A sum of squares for three coupled anharmonic coordinates

A particle in three dimensions has H = −∇² + V with V = x⁴/4 + x²y²/2 + 4x²z² + y² + 4yz + 9z² (ħ²/2m = 1). E₀ is its lowest energy. Enclose E₀ between a sum of squares and a Gaussian.

Bounds are rounded outwards (lower ones down, upper ones up). Gaps and percentages come from the rounded numbers as printed.

For any real vector field W, H = ΣAᵢ†Aᵢ + U with Aᵢ = ∂ᵢ + Wᵢ and U = V + div W − |W|². So E₀ ≥ min U.

W = (2x/3, 2y/3, 2z/3) has div W = 2 and |W|² = 4x²/9 + 4y²/9 + 4z²/9, so
  U = x⁴/4 + x²y²/2 + 4x²z² − 4x²/9 + 5y²/9 + 4yz + 77z²/9 + 2
    = (1/4)(x² − 8/9)² + x²y²/2 + 4x²z² + (5/9)(y + 18z/5)² + 61z²/45 + 146/81
and E₀ ≥ 146/81 > 1.802.

W = (2x/3, y/3, 2z) has div W = 3 and |W|² = 4x²/9 + y²/9 + 4z², so
  U = x⁴/4 + x²y²/2 + 4x²z² − 4x²/9 + 8y²/9 + 4yz + 5z² + 3
    = (1/4)(x² − 8/9)² + x²y²/2 + 4x²z² + (8/9)(y + 9z/4)² + z²/2 + 227/81
and E₀ ≥ 227/81 > 2.802.

W = (3x/5, 4y/5 + z/2, y/2 + 29z/10) has div W = 43/10 and |W|² = 9x²/25 + 89y²/100 + 37yz/10 + 433z²/50, so
  U = x⁴/4 + x²y²/2 + 4x²z² − 9x²/25 + 11y²/100 + 3yz/10 + 17z²/50 + 43/10
    = (1/4)(x² − 18/25)² + x²y²/2 + 4x²z² + (11/100)(y + 15z/11)² + 149z²/1100 + 5213/1250
and E₀ ≥ 5213/1250 > 4.170.

Upper bound. Let ψ² be Gaussian with covariance C = [[α, 0, 0], [0, β, κ], [0, κ, δ]] and mean 0, so that its kinetic energy is tr C⁻¹/4. Here ⟨V⟩ = 3α²/4 + αβ/2 + 4αδ + β + 4κ + 9δ. With α = 3/8, β = 5/8, δ = 3/16 and κ = −3/32, E₀ ≤ (2/3 + 16/37 + 160/111) + (27/256 + 15/128 + 9/32 + 5/8 − 3/8 + 27/16) = 47189/9472 < 4.982.

So 4.170 ≤ E₀ ≤ 4.982, a gap of 16% of the zero-point energy. Numerically (uncertified) E₀ ≈ 4.9291. On the same scale the lower bounds 1.802, 2.802 and 4.170 miss it by 63%, 43% and 15%, and the upper by 1.1%.